Raising a lower bound a few operators at a time: 7 electrons in 6 orbitals of BeF at 1.90 Å

BeF, with its nuclei 1.90 Å apart along z. We keep 7 electrons in 6 localized ROHF/cc-pVDZ orbitals of the doublet, and freeze the other 6. Filled in the mean field: 1 = σ(Be–F), 2 = px(F), 3 = py(F). Half filled: 4 = sp(Be). Empty: 5 = px(Be), 6 = σ*(Be–F).

Let a_p and b_p remove an up and a down electron from orbital p, and E_pq = a_p†a_q + b_p†b_q. Then H = Σ h_pq E_pq + ½ Σ (pq|rs) (E_pq E_rs − δ_qr E_ps) is defined by these rounded integrals, with h_pq = h_qp and (pq|rs) = (qp|rs) = (rs|pq). Any others are set to zero. That can drop small repulsion integrals, apart from their mean field, which we add to h. With that and the rounding, this H is only a model of the active space. Energies are in millihartree.
h11 = −4777, h22 = −4473, h33 = −4473, h44 = −1710, h55 = −1819, h66 = −2511, h14 = 318, h16 = 774, h25 = 396, h46 = −354
(11|11) = 883, (11|22) = 739, (11|33) = 739, (11|44) = 248, (11|55) = 298, (11|66) = 482, (22|22) = 849, (22|33) = 766, (22|44) = 212, (22|55) = 261, (22|66) = 411, (33|33) = 849, (33|44) = 212, (33|55) = 254, (33|66) = 411, (44|44) = 409, (44|55) = 344, (44|66) = 302, (55|55) = 364, (55|66) = 324, (66|66) = 393
(12|12) = 75, (13|13) = 75, (14|14) = 13, (15|15) = 7, (16|16) = 105, (23|23) = 41, (24|24) = 2, (25|25) = 21, (26|26) = 15, (34|34) = 2, (35|35) = 2, (36|36) = 15, (45|45) = 60, (46|46) = 34, (56|56) = 28
(11|14) = −76, (11|16) = −174, (11|25) = −70, (11|46) = 72, (22|14) = −67, (22|16) = −167, (22|25) = −101, (22|46) = 63, (33|14) = −67, (33|16) = −167, (33|25) = −88, (33|46) = 63, (44|14) = 14, (44|16) = 24, (44|25) = 13, (44|46) = −42, (55|14) = 10, (55|16) = 27, (55|25) = 13, (55|46) = 3, (66|14) = −16, (66|16) = −21, (66|25) = −13, (66|46) = 27
(12|15) = −4, (12|24) = −6, (12|26) = −20, (12|45) = 10, (12|56) = 17, (13|34) = −6, (13|36) = −20, (14|16) = 33, (14|25) = 13, (14|46) = −8, (15|24) = 2, (15|26) = 8, (15|45) = 13, (15|56) = 11, (16|25) = 36, (16|46) = −13, (23|35) = −7, (24|26) = 4, (24|45) = 5, (24|56) = 2, (25|46) = −7, (26|45) = 6, (26|56) = 5, (34|36) = 4, (45|56) = 20

E₀ is the lowest energy of this finite-basis H for 7 electrons with total spin 1/2. ⟨H⟩ is linear in the moments γ_pq = ⟨E_pq⟩ and Γ(pq|rs) = ⟨E_pq E_rs⟩ − δ_qr γ_ps, the spin-free one- and two-electron reduced density matrices (RDMs). As H is real, we can take the state to be real, with γ_pq = γ_qp and Γ(pq|rs) = Γ(rs|pq) = Γ(qp|sr). Minimizing ⟨H⟩ over all values of the moments that meet a chosen set of necessary conditions is a semidefinite program, and gives a lower bound (the variational 2-RDM method, or bootstrap).

Our operators are the excitations E_pq, the triplet excitations M_pq = √6 b_p†a_q, the singlet pairs S_pq = b_q a_p + b_p a_q, the triplet pairs T_pq = √6 a_q a_p, the hole pairs S† and T†, and c_p = √2 a_p and c†. The square roots only clear fractions. Averaging a state over all directions of its spin leaves γ and Γ unchanged, so we always do so, for trial states too. Then γ and Γ determine the averages of our operators' products. Normal ordering gives
⟨E_pq†E_rs⟩ = δ_pr γ_qs + Γ(qp|rs)
⟨S_pq†S_rs⟩ = Γ(pr|qs) + Γ(ps|qr)
For holes, add 2δ_pq w_rs + 2δ_rs w_pq − δ_ps w_rq − δ_rq w_ps to each Γ(pq|rs), where w = δ − γ.

The N-representability conditions that we impose are:
- Sum rules, two for the number of electrons and one for the total spin: Σ γ_pp = 7, Σ_r Γ(pq|rr) = 6γ_pq and Σ Γ(pq|qp) = −12.
- Box bounds: 0 ≤ γ_pp ≤ 2, 0 ≤ Γ(pp|qq) ≤ 4, and any other γ is within ±1 and Γ within ±2.
- ⟨A†A⟩ ≥ 0 for each single operator A above.
- The square O†O has ⟨O†O⟩ ≥ 0 for every real combination O of the operators in a chosen basis, so that their moment matrix ⟨A†B⟩ is positive semidefinite. It has a block for each type of operator, and the constant 1 counts as type E. Complete blocks give the P (S, T), Q (S†, T†) and G (E, M) conditions.

This H is small enough to diagonalize, so we do that first. To make a trial state, we take the main kets of the exact lowest state, and optimize and round their amplitudes. This trial state, which we don't normalize, gives an upper bound. In its kets, pq creates the singlet pair a_p†b_q† + a_q†b_p†, pp creates a_p†b_p†, and a lone p creates a_p†.
ψ = 500|11 22 33 4⟩ − 31|22 33 66 4⟩ + 20|11 25 33 4⟩ − 13|11 26 33 5⟩ − 12|16 25 33 4⟩ + 12|22 33 44 6⟩ + 10|11 33 45 2⟩ − 10|11 33 55 4⟩ + 9|22 33 55 1⟩ − 6|11 33 56 2⟩ − 6|22 33 44 1⟩ + 6|25 33 44 1⟩ − 5|11 33 66 4⟩ − 5|22 33 46 1⟩ − 5|22 33 66 1⟩ − 4|11 22 66 4⟩ + 4|16 22 33 4⟩ + 4|25 33 66 4⟩ + 3|12 33 56 4⟩ + 2|16 33 55 4⟩ − 2|25 33 44 6⟩ + 2|25 33 66 1⟩ − |16 33 45 2⟩
Its energy is U ≈ −16666.812, and its correlation energy, counted from its first ket, is 12.8. The orbitals hold 1.99, 1.99, 2.00, 1.00, 0.01 and 0.01 electrons. By the gap we mean U minus the lower bound, and by a gain or loss a rise or fall of the lower bound. We also solve with complete blocks beforehand, and use that bound and E₀ to judge our progress and decide when to stop.

We start from 36 operators, and add 16 by a quick search that, after each solve, takes the candidate with the highest estimated gain per operator. That gives this basis:
Complete blocks: M
Block E: E14, E16, E22, E25, E33, E44, E46, E52, E55
Block S†: S11†, S14†, S22†, S33†, S44†, S55†, S66†
The bound is then −16706.4.

At each step we look for single operators or small groups that would rule out the current minimizer, and shortlist them, mainly by cheap estimates that use ψ. We try each candidate by solving again, and keep the one that raises the bound most per operator. Those that we show or work through are picked afterwards: the winner, and a sample that favours large gains and violations. Choices are made before rounding, and ties or very near ties are broken arbitrarily. Gains, losses and computed bounds follow from the rounded gaps, so a very small gain or loss shows as zero. Moments, matrix entries, weights and other diagnostics are each rounded from unrounded values, so they can disagree in the last digits, or show as zero when small. Numbers are computed in floating point unless they are called proved. Proved bounds are rounded outwards, and the windows between them come from the printed numbers, as do percentages. By the minimizer we mean the optimal moments, taken near their analytic centre if they aren't unique.

The dual solution is a certificate: it writes ⟨H⟩ as the bound plus nonnegative terms, such as weighted squares. A term's slack is its value in ψ, so the slacks add up to the gap and show where the bound, or ψ, falls short. In a tight certificate, an operator's square can therefore have a large weight only if the operator nearly annihilates ψ. A certificate's split into squares isn't unique, so squares that we quote in different places can come from different splits. If a square averages to −v at the minimizer, forcing it up to zero should raise the bound by about kv²/2, where k is its stiffness. A new operator often gains more than that, since it allows other squares too. One extra solve gives the stiffness of every square: 1/k = gᵀ(∇²Φ)⁻¹g, where g is the gradient of that average with respect to the independent moments, and Φ = −μ Σ log det is the interior-point solver's barrier, summed over the blocks and scalar inequalities, at the central path's point with μ = gap/200.

Step 1. The gap is 39.6. We try 16 candidates, and show 9.
Terms with most slack, taking at most one from each block: the square of M45 − 0.33 M54 + 0.32 M15 − 0.28 M56 + … with weight 29 has 10; the square of E16 + 0.98 E44 + 0.85 E55 − 0.45 E46 + … with weight 118 has 7; the square of S11† + 0.54 S22† + 0.31 S33† + 0.21 S66† + … with weight 46 has 5.
add | lowest eigenvector of the enlarged matrix | eigenvalue −v | eigenvector's square in ψ | k | kv²/2 | gain
1 | 0.5 E25 − 0.4 E33 + 0.3 E55 + 0.7 + … | −0.018 | 0.027 | 8300 | 1.3 | 1.8
E61 | 0.6 E55 + 0.5 E16 + 0.4 E25 + 0.2 E61 + … | −0.060 | 0.068 | 2400 | 4.3 | 10.5
E64 | 0.7 E46 − 0.5 E44 + 0.4 E64 + 0.3 E55 + … | −0.14 | 0.17 | 360 | 3.5 | 3.6
E66 | 0.6 E25 + 0.5 E44 + 0.5 E66 − 0.2 E33 + … | −0.10 | 0.046 | 520 | 2.6 | 5.3
S44, S55 | 0.8 S55 + 0.6 S44 | −0.53 | 0.003 | 170 | 24 | 11.0
S44, S55, S66 | 0.6 S44 + 0.6 S55 + 0.5 S66 | −0.93 | 0.007 | 84 | 36 | 18.2
S16† | 0.6 S16† − 0.5 S22† − 0.4 S33† − 0.3 S11† + … | −0.052 | 0.0086 | 590 | 0.8 | 1.4
S25† | 0.8 S22† − 0.6 S25† − 0.2 S44† + 0.1 S33† + … | −0.088 | 0.031 | 410 | 1.6 | 2.1
T14†, T16† | 0.9 T16† + 0.5 T14† | −0.074 | 0.0014 | 550 | 1.5 | 2.7
We keep E61, which moves an electron from σ(Be–F) to σ*(Be–F).

Step 2. The gap is 29.09. We try 15 candidates, and show 11.
Slack in each block or other part of the certificate, leaving out any that rounds to zero: box bounds 0.1, single operators 1.1, E 5.5, M 20.7, S† 1.7.
Terms with most slack: the square of M45 − 0.31 M54 + 0.27 M15 − 0.22 M56 + … with weight 32 has 10; the square of E44 + 0.89 E16 + 0.85 E55 + 0.57 E14 + … with weight 110 has 5.
(a) The minimizer has Γ(45|45) = −0.31 (0.00 in ψ; coefficient 60 in ⟨H⟩, counting every term with this moment), Γ(46|46) = −0.30 (0.00 in ψ; coefficient 34 in ⟨H⟩), Γ(56|56) = −0.12 (0.00 in ψ; coefficient 28 in ⟨H⟩), Γ(44|44) = 0.13, Γ(55|55) = 0 and Γ(66|66) = 0.08. For O = S44 + S55 + 0.8 S66,
⟨O†O⟩ = 2Γ(44|44) + 2Γ(55|55) + 1.28Γ(66|66) + 4Γ(45|45) + 3.2Γ(46|46) + 3.2Γ(56|56) = 0.26 + 0.00 + 0.10 − 1.24 − 0.96 − 0.38 = −2.22, against 0.02 in ψ.
Adding S44, S55 and S66 would give the enlarged matrix the lowest eigenvalue −0.85, whose eigenvector's square has stiffness 79, which suggests a gain of 29. They gain 16.95.
(b) The minimizer has Γ(44|46) = 0.17 (0.00 in ψ; coefficient −84 in ⟨H⟩) and Γ(46|46) = −0.30 (0.00 in ψ; coefficient 34 in ⟨H⟩). For A = E46, B = E44, C = E64 and D = E22,
⟨A†A⟩ = γ66 + Γ(46|64) = 0.16
⟨A†B⟩ = γ46 + Γ(44|46) = 0.245, ⟨B†B⟩ = γ44 + Γ(44|44) = 1.05
⟨A†C⟩ = Γ(46|46) = −0.30, ⟨B†C⟩ = Γ(44|46) = 0.17, ⟨C†C⟩ = γ44 + Γ(46|64) = 0.92
⟨A†D⟩ = Γ(22|46) = 0.11, ⟨B†D⟩ = Γ(22|44) = 1.70, ⟨C†D⟩ = Γ(22|46) = 0.11, ⟨D†D⟩ = γ22 + Γ(22|22) = 3.59
So O = A − 0.7B + 0.4C + 0.3D has ⟨O†O⟩ = −0.16, against 0.17 in ψ.
Adding E64 would give eigenvalue −0.10 and stiffness 470, so we expect 2.4. It gains 2.57.
Gains from other candidates: E11 → 2.26; E15 and E26 → 2.01; E45, E56 and E65 → 2.29; E66 → 3.95; S44 and S46 → 4.88; S44 and S55 → 10.63; S45 and S56 → 3.50; S25† → 1.92; S46† → 1.20.
We keep S44, S55 and S66. Since S66 takes an electron from the nearly empty σ*(Be–F), it nearly annihilates ψ, and its square averages to only 0.017 there. The new certificate has S66 in the square of S55 + 0.57 S44 + 0.49 S66, with weight 26, and its cross terms with S66 supply 30 of the coefficient 34 of Γ(46|46) in ⟨H⟩.

Step 3. The gap is 12.14. We try 20 candidates, and show 10.
Slack by part: single operators 1.3, E 3.5, M 6.5, S 0.2, S† 0.6.
Terms with most slack: the square of E44 + 0.96 E16 + 0.73 E55 − 0.55 E46 + … with weight 121 has 2.9; the square of M14 − 0.37 M66 − 0.28 M25 + 0.17 M11 + … with weight 78 has 2.3.
The minimizer has Γ(22|25) = 0.13 (0.06 in ψ; coefficient −202 in ⟨H⟩) and γ25 = 0.11 (0.05 in ψ; coefficient 792 in ⟨H⟩). For A = E25, B = E44, C = E66 and D = E22,
⟨A†A⟩ = γ55 + Γ(25|52) = 0.0396
⟨A†B⟩ = Γ(25|44) = 0.1076, ⟨B†B⟩ = γ44 + Γ(44|44) = 1.025
⟨A†C⟩ = Γ(25|66) = −0.0304, ⟨B†C⟩ = Γ(44|66) = 0.0163, ⟨C†C⟩ = γ66 + Γ(66|66) = 0.089
⟨A†D⟩ = γ25 + Γ(22|25) = 0.2434, ⟨B†D⟩ = Γ(22|44) = 1.942, ⟨C†D⟩ = Γ(22|66) = 0.098, ⟨D†D⟩ = γ22 + Γ(22|22) = 3.876
So O = A + 0.6B + 0.6C − 0.4D has ⟨O†O⟩ = −0.0087, against 0.031 in ψ.
Adding E66 would give eigenvalue −0.021 and stiffness 920, so we expect 0.20. It gains 1.15.
Other candidates:
add | eigenvector | −v | in ψ | k | kv²/2 | gain
1 | 0.5 E25 + 0.3 E46 − 0.3 E44 + 0.7 + … | −0.0038 | 0.0053 | 2300 | 0.02 | 0.44
E11 | 0.6 E44 − 0.5 E46 − 0.4 E11 + 0.3 E25 + … | −0.016 | 0.0061 | 2800 | 0.36 | 1.86
E26, E54 | E26 + 0.2 E54 | −0.027 | 0.016 | 760 | 0.28 | 0.66
E41 | 0.6 E16 + 0.6 E25 − 0.2 E22 + 0.1 E41 + … | −0.012 | 0.019 | 1700 | 0.12 | 1.57
E64 | 0.8 E25 + 0.4 E44 − 0.2 E22 − 0.1 E64 + … | −0.012 | 0.013 | 2000 | 0.14 | 0.51
S46 | 0.8 S46 − 0.5 S44 + 0.4 S55 + 0.05 S66 | −0.067 | 0.0017 | 210 | 0.47 | 1.29
S46† | 0.9 S11† + 0.3 S22† + 0.2 S33† + 0.2 S46† + … | −0.033 | 0.027 | 1200 | 0.65 | 1.36
T14†, T16† | 0.9 T16† + 0.5 T14† | −0.028 | 0.0014 | 840 | 0.33 | 0.98
T14†, T16†, T25† | 0.7 T16† + 0.5 T25† + 0.5 T14† | −0.077 | 0.0007 | 95 | 0.28 | 1.58
We keep E11, which counts the electrons in σ(Be–F). To see why E44 and E11 go together, note that E44|11 22 33 4⟩ = 0.5 E11|11 22 33 4⟩. So this ket of ψ is annihilated by E44 − 0.5 E11. Its square averages to 0.009 in ψ, against 1.0 for E44 alone. The new certificate has E11 in the square of E44 − 0.76 E46 + 0.6 E55 − 0.42 E11 + …, with weight 111, and its cross terms with E11 supply 70 of the coefficient 144 of Γ(11|46) in ⟨H⟩.

Step 4. The gap is 10.28. We try 19 candidates, and show 9.
(a) The minimizer has Γ(14|25) = −0.09 (−0.02 in ψ; coefficient 26 in ⟨H⟩) and Γ(16|25) = −0.16 (−0.10 in ψ; coefficient 72 in ⟨H⟩). For A = E25, B = E41, C = E61 and D = E22,
⟨A†A⟩ = γ55 + Γ(25|52) = 0.0325
⟨A†B⟩ = Γ(14|25) = −0.0859, ⟨B†B⟩ = γ11 + Γ(14|41) = 1.00
⟨A†C⟩ = Γ(16|25) = −0.1565, ⟨B†C⟩ = Γ(14|61) = 0.009, ⟨C†C⟩ = γ11 + Γ(16|61) = 1.95
⟨A†D⟩ = γ25 + Γ(22|25) = 0.228, ⟨B†D⟩ = Γ(14|22) = 0.04, ⟨C†D⟩ = Γ(16|22) = 0.08, ⟨D†D⟩ = γ22 + Γ(22|22) = 3.89
So O = A + 0.1B + 0.08C − 0.06D has ⟨O†O⟩ = −0.0017, against 0.014 in ψ.
Adding E41 would give eigenvalue −0.012 and stiffness 2600, so we expect 0.19. It gains 1.42.
(b) The minimizer has Γ(11|11) = 1.959 (1.983 in ψ) and Γ(14|16) = −0.08 (−0.02 in ψ; coefficient 66 in ⟨H⟩). For A = S11†, B = S46† and C = S66†,
⟨A†A⟩ = 4 − 4γ11 + 2Γ(11|11) = 0.039
⟨A†B⟩ = 2Γ(14|16) = −0.152, ⟨B†B⟩ = 2 − γ44 − γ66 + Γ(44|66) + Γ(46|64) = 0.99
⟨A†C⟩ = 2Γ(16|16) = −0.341, ⟨B†C⟩ = −2γ46 + 2Γ(46|66) = −0.04, ⟨C†C⟩ = 4 − 4γ66 + 2Γ(66|66) = 3.83
So O = A + 0.2B + 0.1C has ⟨O†O⟩ = −0.014, against 0.030 in ψ.
Adding S46† would give eigenvalue −0.028 and stiffness 1300, so we expect 0.51. It gains 0.97.
Gains from other candidates: the constant → 1.18; E64 → 0.50; S16 → 0.73; S46 → 1.03; S16† → 0.35; T14† and T16† → 1.28; T14†, T16† and T25† → 1.63.
We keep E41, which moves an electron from σ(Be–F) to sp(Be).

Step 5. The gap is 8.86. We try 19 candidates, and show 12.
(a) The minimizer has Γ(46|46) = −0.021 (0.000 in ψ; coefficient 34 in ⟨H⟩), Γ(14|64) = −0.017 (0.000 in ψ; coefficient −16 in ⟨H⟩), Γ(16|66) = −0.013 (−0.003 in ψ; coefficient −42 in ⟨H⟩), Γ(11|66) = 0.058, Γ(16|61) = −0.019, Γ(44|44) = 0.033 and Γ(66|66) = 0.027. For O = S16 + 0.9 S44 + 0.9 S66,
⟨O†O⟩ = [Γ(11|66) + Γ(16|61)] + 1.62Γ(44|44) + 1.62Γ(66|66) + 3.6Γ(14|64) + 3.6Γ(16|66) + 3.24Γ(46|46) = 0.039 + 0.053 + 0.044 − 0.061 − 0.047 − 0.068 = −0.040, against 0.016 in ψ.
Adding S16 would give eigenvalue −0.026 and stiffness 1400, so we expect 0.47. It gains 0.72.
(b) The minimizer has Γ(14|22) = 0.09 (0.03 in ψ; coefficient −134 in ⟨H⟩) and γ55 = 0.028 (0.008 in ψ). For A = E22, B = E55, C = E14 and D = 1,
⟨A†A⟩ = γ22 + Γ(22|22) = 3.8967
⟨A†B⟩ = Γ(22|55) = 0.0178, ⟨B†B⟩ = γ55 + Γ(55|55) = 0.0356
⟨A†C⟩ = Γ(14|22) = 0.0910, ⟨B†C⟩ = Γ(14|55) = −0.0053, ⟨C†C⟩ = γ44 + Γ(14|41) = 0.0097
⟨A†D⟩ = γ22 = 1.9646, ⟨B†D⟩ = γ55 = 0.0285, ⟨C†D⟩ = γ14 = 0.0396, ⟨D†D⟩ = 1
So O = A + 0.9B − 0.8C − 2D has ⟨O†O⟩ = −0.0085, against 0.0060 in ψ.
Adding the constant would give eigenvalue −0.0053 and stiffness 7000, so we expect 0.10. It gains 1.13.
Gains from other candidates: E45 and E65 → 0.48; E64 → 0.57; E66 → 1.13; S22 → 0.14; S25 → 0.47; S46 → 0.89; S16† → 0.53; S25† → 0.72; S46† → 0.64; T14† and T16† → 1.03.
We keep the constant.

Step 6. The gap is 7.73. We try 17 candidates, and show 8.
Terms with most slack: the square of E16 + 0.76 E44 − 0.53 E46 + 1.44 + … with weight 153 has 1.7; the square of T46 with weight 50 has 0.9; the square of M14 − 0.66 M25 − 0.48 M66 − 0.23 M55 + … with weight 31 has 0.9.
(a) The minimizer has Γ(11|11) = 1.968 (1.983 in ψ) and Γ(22|22) = 1.955 (1.986 in ψ). For A = S11†, B = S22†, C = S46† and D = S66†,
⟨A†A⟩ = 4 − 4γ11 + 2Γ(11|11) = 0.0303
⟨A†B⟩ = 2Γ(12|12) = 0.0086, ⟨B†B⟩ = 4 − 4γ22 + 2Γ(22|22) = 0.006
⟨A†C⟩ = 2Γ(14|16) = −0.097, ⟨B†C⟩ = 2Γ(24|26) = −0.073, ⟨C†C⟩ = 2 − γ44 − γ66 + Γ(44|66) + Γ(46|64) = 1.00
⟨A†D⟩ = 2Γ(16|16) = −0.327, ⟨B†D⟩ = 2Γ(26|26) = −0.080, ⟨C†D⟩ = −2γ46 + 2Γ(46|66) = −0.01, ⟨D†D⟩ = 4 − 4γ66 + 2Γ(66|66) = 3.90
So O = A + 0.6B + 0.1C + 0.1D has ⟨O†O⟩ = −0.012, against 0.0084 in ψ.
Adding S46† would give eigenvalue −0.017 and stiffness 1900, so we expect 0.27. It gains 0.64.
(b) The minimizer has Γ(44|46) = 0.025 (0.002 in ψ; coefficient −84 in ⟨H⟩), Γ(44|44) = 0.014, Γ(44|66) = 0.011 and Γ(46|64) = 0.011. For O = S46 − 0.9 S44,
⟨O†O⟩ = [Γ(44|66) + Γ(46|64)] + 1.62Γ(44|44) − 3.6Γ(44|46) = 0.022 + 0.023 − 0.090 = −0.045, against 0.0013 in ψ.
Adding S46 would give eigenvalue −0.038 and stiffness 570, so we expect 0.41. It gains 0.87.
(c) The minimizer has Γ(22|25) = 0.10 (0.06 in ψ; coefficient −202 in ⟨H⟩) and Γ(22|22) = 1.955 (1.986 in ψ). For A = S22† and B = S25†,
⟨A†A⟩ = 4 − 4γ22 + 2Γ(22|22) = 0.0057
⟨A†B⟩ = −2γ25 + 2Γ(22|25) = 0.0143, ⟨B†B⟩ = 2 − γ22 − γ55 + Γ(22|55) + Γ(25|52) = 0.024
So O = A − 0.5B has ⟨O†O⟩ = −0.0026, against 0.0018 in ψ.
Adding S25† would give eigenvalue −0.0042 and stiffness 3300, so we expect 0.03. It gains 0.15.
Gains from other candidates: E64 → 0.61; S15, S45 and S56 → 0.99; S25 → 0.46; T14† and T16† → 0.50; T14†, T16† and T25† → 0.72.
We keep S46, which takes a singlet pair from sp(Be) and σ*(Be–F). Since S46 takes an electron from the nearly empty σ*(Be–F), it nearly annihilates ψ, and its square averages to only 0.0069 there. The new certificate has S46 in the square of S46 − 0.75 S44 + 0.44 S55 − 0.04 S66, with weight 21, and its cross terms with S46 supply −63 of the coefficient −84 of Γ(44|46) in ⟨H⟩.

Step 7. The gap is 6.86. We try 16 candidates, and show 7.
(a) The minimizer has Γ(45|65) = −0.011 (0.000 in ψ; coefficient 40 in ⟨H⟩) and Γ(25|55) = −0.007 (−0.002 in ψ; coefficient 26 in ⟨H⟩). For A = S55, B = S25 and C = S46,
⟨A†A⟩ = 2Γ(55|55) = 0.019
⟨A†B⟩ = 2Γ(25|55) = −0.014, ⟨B†B⟩ = Γ(22|55) + Γ(25|52) = 0.021
⟨A†C⟩ = 2Γ(45|65) = −0.022, ⟨B†C⟩ = Γ(24|56) + Γ(26|54) = −0.011, ⟨C†C⟩ = Γ(44|66) + Γ(46|64) = 0.026
So O = A + 0.8B + 0.8C has ⟨O†O⟩ = −0.023, against 0.0076 in ψ.
Adding S25 would give eigenvalue −0.012 and stiffness 3600, so we expect 0.26. It gains 0.42.
(b) The minimizer has Γ(25|46) = 0.13 (0.04 in ψ; coefficient −14 in ⟨H⟩) and Γ(16|52) = 0.020 (0.011 in ψ; coefficient 72 in ⟨H⟩). For A = E25, B = E16, C = E64 and D = E11,
⟨A†A⟩ = γ55 + Γ(25|52) = 0.0267
⟨A†B⟩ = Γ(16|52) = 0.0203, ⟨B†B⟩ = γ66 + Γ(16|61) = 0.025
⟨A†C⟩ = Γ(25|46) = 0.126, ⟨B†C⟩ = Γ(16|46) = −0.007, ⟨C†C⟩ = γ44 + Γ(46|64) = 1.00
⟨A†D⟩ = Γ(11|25) = 0.20, ⟨B†D⟩ = γ16 + Γ(11|16) = 0.04, ⟨C†D⟩ = Γ(11|46) = 0.00, ⟨D†D⟩ = γ11 + Γ(11|11) = 3.95
So O = A − 0.6B − 0.1C − 0.04D has ⟨O†O⟩ = −0.012, against 0.0072 in ψ.
Adding E64 would give eigenvalue −0.015 and stiffness 1400, so we expect 0.16. It gains 0.60.
Gains from other candidates: S16 → 0.28; S22 → 0.20; S25† → 0.13; S46† → 0.50; T14†, T16† and T25† → 0.37.
We keep E64, which moves an electron from sp(Be) to σ*(Be–F).

Step 8. The gap is 6.26. We try 15 candidates.
Slack by part: single operators 0.9, E 1.6, M 3.3, S 0.2, S† 0.3.
As a check, we then solve for each operator not yet in block S, with these gains: S11 → 0.19; S12 → 0.00; S13 → 0.00; S14 → 0.14; S15 → 0.00; S16 → 0.32; S22 → 0.20; S23 → 0.00; S24 → 0.00; S25 → 0.46; S26 → 0.00; S33 → 0.01; S34 → 0.00; S35 → 0.00; S36 → 0.00; S45 → 0.00; S56 → 0.00.
And for each not yet in block S†: S12† → 0.00; S13† → 0.00; S15† → 0.00; S16† → 0.22; S23† → 0.00; S24† → 0.00; S25† → 0.16; S26† → 0.00; S34† → 0.00; S35† → 0.00; S36† → 0.00; S45† → 0.00; S46† → 0.55; S56† → 0.00.
The best of these is also the best of our candidates. We keep S46†, which puts a singlet pair into sp(Be) and σ*(Be–F).

Step 9. The gap is 5.71. We try 15 candidates, and show 8.
Terms with most slack: the square of E16 + 0.7 E44 + 0.45 E25 + 1.33 + … with weight 163 has 1.0; the square of M14 − 0.51 M25 − 0.37 M66 − 0.29 M55 + … with weight 32 has 0.9; the square of T46 with weight 32 has 0.6.
(a) The minimizer has Γ(56|56) = −0.005 (0.000 in ψ; coefficient 28 in ⟨H⟩) and Γ(16|16) = −0.156 (−0.121 in ψ; coefficient 105 in ⟨H⟩). For A = S66, B = S55, C = S16 and D = S11,
⟨A†A⟩ = 2Γ(66|66) = 0.0330
⟨A†B⟩ = 2Γ(56|56) = −0.0104, ⟨B†B⟩ = 2Γ(55|55) = 0.019
⟨A†C⟩ = 2Γ(16|66) = −0.0103, ⟨B†C⟩ = 2Γ(15|65) = −0.0079, ⟨C†C⟩ = Γ(11|66) + Γ(16|61) = 0.016
⟨A†D⟩ = 2Γ(16|16) = −0.311, ⟨B†D⟩ = 2Γ(15|15) = −0.052, ⟨C†D⟩ = 2Γ(11|16) = 0.048, ⟨D†D⟩ = 2Γ(11|11) = 3.95
So O = A + 0.8B + 0.6C + 0.1D has ⟨O†O⟩ = −0.011, against 0.012 in ψ.
Adding S11 and S16 would give eigenvalue −0.016 and stiffness 3500, so we expect 0.45. They gain 0.50, and separately they gain 0.21 and 0.39.
(b) The minimizer has Γ(45|65) = −0.008 (0.000 in ψ; coefficient 40 in ⟨H⟩) and Γ(25|55) = −0.008 (−0.002 in ψ; coefficient 26 in ⟨H⟩). For A = S46, B = S55 and C = S25,
⟨A†A⟩ = Γ(44|66) + Γ(46|64) = 0.017
⟨A†B⟩ = 2Γ(45|65) = −0.017, ⟨B†B⟩ = 2Γ(55|55) = 0.019
⟨A†C⟩ = Γ(24|56) + Γ(26|54) = −0.011, ⟨B†C⟩ = 2Γ(25|55) = −0.016, ⟨C†C⟩ = Γ(22|55) + Γ(25|52) = 0.025
So O = A + B + 0.8C has ⟨O†O⟩ = −0.025, against 0.010 in ψ.
Adding S25 would give eigenvalue −0.012 and stiffness 3800, so we expect 0.27. It gains 0.42.
Gains from other candidates: S11, S16 and S25 → 0.85; S11 and S25 → 0.60; S16 and S25 → 0.76; S12† and S56† → 0.41; S25† → 0.10; T14†, T16† and T25† → 0.34.
We keep S25, which takes a singlet pair from px(F) and px(Be). The new certificate has S25 in the square of S55 + 0.79 S46 + 0.74 S25 + 0.24 S66 + …, with weight 21.

Step 10. The gap is 5.29. We try 12 candidates, and show 8.
add | eigenvector | −v | in ψ | k | kv²/2 | gain
S11 | 0.6 S55 + 0.6 S66 + 0.4 S25 + 0.06 S11 + … | −0.0077 | 0.0040 | 4400 | 0.13 | 0.18
S14 | 0.8 S55 + 0.4 S25 + 0.3 S44 + 0.06 S14 + … | −0.0031 | 0.0060 | 11000 | 0.05 | 0.09
S16 | 0.5 S55 + 0.5 S16 + 0.5 S44 + 0.3 S25 + … | −0.0089 | 0.0039 | 5300 | 0.21 | 0.34
S22 | 0.8 S44 − 0.4 S46 + 0.4 S55 + 0.016 S22 + … | −0.00066 | 0.00091 | 14000 | <0.01 | 0.02
S12†, S56† | S12† + 0.06 S56† | −0.0080 | 0.0020 | 14000 | 0.45 | 0.41
S25† | 0.8 S22† + 0.4 S33† − 0.3 S25† + 0.2 S14† + … | −0.0016 | 0.0014 | 5500 | 0.01 | 0.04
T45, T56 | 0.7 T45 + 0.7 T56 | −0.024 | 0.0046 | 1200 | 0.35 | 0.43
T14†, T16†, T25† | 0.7 T25† + 0.6 T16† + 0.4 T14† | −0.030 | 0.0011 | 430 | 0.19 | 0.29
We keep S16, which takes a singlet pair from σ(Be–F) and σ*(Be–F). The new certificate has S16 in the square of S55 + 0.72 S16 + 0.61 S44 + 0.52 S25 + …, with weight 24, and its cross terms with S16 supply 18 of the coefficient 34 of Γ(12|65) in ⟨H⟩.

Step 11. The gap is 4.95. We try 12 candidates, and show 6.
add | eigenvector | −v | in ψ | k | kv²/2 | gain
S22 | 0.8 S44 + 0.4 S55 − 0.3 S46 + 0.016 S22 + … | −0.00073 | 0.0014 | 17000 | <0.01 | 0.02
S12†, S45†, S56† | S12† + 0.06 S56† + 0.04 S45† | −0.010 | 0.0027 | 10000 | 0.50 | 0.50
S12†, S56† | S12† + 0.06 S56† | −0.0080 | 0.0021 | 14000 | 0.45 | 0.42
S16† | 0.6 S22† − 0.5 S16† + 0.4 S11† + 0.4 S33† + … | −0.0036 | 0.0016 | 4400 | 0.03 | 0.12
T45, T56 | 0.7 T45 + 0.7 T56 | −0.020 | 0.0046 | 1100 | 0.22 | 0.30
T14†, T16†, T25† | 0.7 T16† + 0.6 T25† + 0.4 T14† | −0.026 | 0.0005 | 610 | 0.21 | 0.38
We keep S12† and S56†. Note that S12†|16 25 33 4⟩ = S56†|11 22 33 4⟩ and S12†|12 33 56 4⟩ = −2 S56†|11 22 33 4⟩. In ψ, |16 25 33 4⟩, |12 33 56 4⟩ and |11 22 33 4⟩ have amplitudes −12, 3 and 500, so they cancel in S12† + 0.036 S56†. Its square averages to 0.00040 in ψ, against 0.0028 for S12† alone. The new certificate has S56† in the square of S12† + 0.05 S56†, with weight 73, and its cross terms with S56† supply 7.2 of the coefficient 16 of Γ(15|26) in ⟨H⟩.

Step 12. The gap is 4.53. We try 34 candidates, and show 4.
Gains from some candidates: E24 and E26 → 0.17; S45† → 0.08; T45 and T56 → 0.20; T14†, T16† and T25† → 0.28.
A larger group can help where its members can't. So when progress is slow, we may also add many of a block's operators at once, and repeatedly drop those that the certificate needs least. Of the groups along the way that are small enough for one step (never over 14) and keep over 15% of the gain that the pruning starts with, we take the one that gains most per operator. Blocks that are hardly violated or lack fewer than four operators are left out. A dash means that the operators added gain too little to be worth pruning, or that pruning left no such group.
block | lowest eigenvalue if complete | missing operators | gain from all | group left by pruning | its gain | per operator
E | −0.022 | 23 | 1.77 | E12, E15, E24, E26, E45, E54, E65, E66 | 1.37 | 0.17
S | −0.014 | 15 | 0.65 | S26, S45, S56 | 0.28 | 0.093
S† | −0.0042 | 11 | 0.30 | S16†, S45† | 0.17 | 0.085
T | −0.019 | 15 | 0.25 | – | – | –
T† | −0.021 | 15 | 0.59 | T12†, T14†, T15†, T16†, T24†, T25†, T26†, T56† | 0.54 | 0.068
We keep E12, E15, E24, E26, E45, E54, E65 and E66.

With 22 operators added, the bound is −16669.97 and the gap is 3.16. We stop here to keep the program small.

To judge what completing one block would gain, we can add up kv²/2 over the negative eigenvectors that it would have at the last minimizer:
block | lowest eigenvalue | Σ kv²/2 | gain
E | −0.0052 | 0.21 | 0.40
S | −0.0079 | 0.16 | 0.32
S† | −0.0051 | 0.13 | 0.41
T | 0.0018 | 0 | 0.00
T† | −0.0084 | 0.46 | 0.60
Completing every block, which gives all of P, Q and G, would leave a gap of 1.391. Adding the T1 and T2 conditions as well, ⟨O†O + OO†⟩ ≥ 0 for every cubic O, would leave 0.303.

The sum-of-squares certificate for the conditions that we chose, rounded to rational numbers and verified in exact arithmetic, proves E₀ ≥ −16669.98. These are some of its main squares:
weight | operator | slack
311 | E16 + 0.48 E44 + 0.4 E55 − 0.23 E46 + … | 0.34
102 | M16 − 0.43 M66 − 0.17 M46 − 0.12 M11 + … | 0.16
85 | E44 + 0.61 E25 + 0.54 E14 − 0.45 + … | 0.46
56 | M15 − 0.27 M65 − 0.13 M45 − 0.1 M26 + … | 0.35
35 | E66 + 0.96 E25 + 0.84 E11 − 1.47 + … | 0.17
31 | S11† − 0.1 S14† + 0.07 S66† + 0.06 S46† + … | 0.07
The sum E11 + E66 counts the electrons in σ(Be–F) and σ*(Be–F) together, and that number fluctuates much less than its parts: its variance is 0.0031 in ψ, against 0.022 for E66 alone.

With the trial state, we have proved −16669.98 ≤ E₀ ≤ −16666.81, a window of 3.17, or 25% of ψ's correlation energy. Our earlier diagonalization gave E₀ ≈ −16666.99, so the lower bound is off by 2.99 and the upper by 0.18.